Barta's bound for the Heisenberg model on a Möbius ladder with 5 rungs

For 10 spins 1/2, H = Σ Sᵢ·Sⱼ over 15 bonds: 1–2, 1–6, 1–10, 2–3, 2–7, 3–4, 3–8, 4–5, 4–9, 5–6, 5–10, 6–7, 7–8, 8–9, 9–10. Bound the lowest energy E with total Sᶻ = 0, and the step from E to the lowest energy with Sᶻ = 1.

Bounds are rounded outwards (lower ones down, upper ones up) unless marked “about”. Errors and the step's range come from the printed bounds.

Rotating the sublattice {1,3,5,7,9} by π about z (Marshall) makes every exchange element −1/2, so E ≥ min Hψ/ψ for any ψ > 0 on the 252 configurations with 5 spins down. By Lieb–Mattis the ground state has spin (5 − 5)/2 = 0, so E is its energy. If a counts antiparallel bonds, ψ = 1 has Hψ/ψ = 3.75 − a. As a is at most 15 and averages 15×2×5×5/(10×9) = 25/3, −11.25 ≤ E ≤ −4.583.

Take ψ = tᵃ with t = 1.32. Exchanging an antiparallel bond's spins adds −½t^(the change in a) to the diagonal energy. The worst configuration at each a:
a | configurations | down spins of the worst | Hψ/ψ
15 | 2 | {1,3,5,7,9} | −3.75 − ½(15t⁻⁴) ≥ −6.221
11 | 40 | {1,3,4,5,7} | −1.75 − ½(t⁴ + 2 + 4t⁻² + 4t⁻⁴) ≥ −6.075
9 | 100 | {1,3,4,6,8} | −0.75 − ½(2t² + 7) ≥ −5.993
7 | 90 | {1…5} | 0.25 − ½(3t⁴ + 4) ≥ −6.304
5 | 20 | {1,2,3,6,7} | 1.25 − ½(2t⁴ + 2t² + 1) ≥ −4.029
So E ≥ −6.304. Raising t worsens the row a = 7, and lowering it a = 15. Numerically, those values of a hold 6.4% and 28% of the true state's weight.

For comparison, H is the sum of the stars of 3 bonds around {1,3,5,7,9}, with the minima −(3 + 2)/4, so E ≥ −5×1.25 = −6.25.

The eigenvector certifies −5.89454 ≤ E ≤ −5.89453. Barta's and Rayleigh's bounds, each optimized, with parameters counted after symmetry and errors relative to that upper end:
  tᵃ (1 parameter): −6.251 (6.0%) and −5.814 (1.4%)
  a factor per bond (2 parameters): −6.178 (4.8%) and −5.814 (1.4%)
  + pairs at distance 2 (4 parameters): −6.058 (2.8%) and −5.854 (0.69%)
  + all pairs (4 parameters): −6.058 (2.8%) and −5.854 (0.69%)
Rayleigh's best t is about 1.398, and at its unrounded value Barta's bound is about −7.5.

With 4 spins down, such functions give [−5.369, −5.1976]. So by them alone the singlet–triplet gap lies between −5.369 + 5.854 = 0.485 and −5.1976 + 6.058 = 0.8604. That sector's eigenvector certifies [−5.20378, −5.20377], and the two eigenvectors narrow the difference to [0.69075, 0.69077].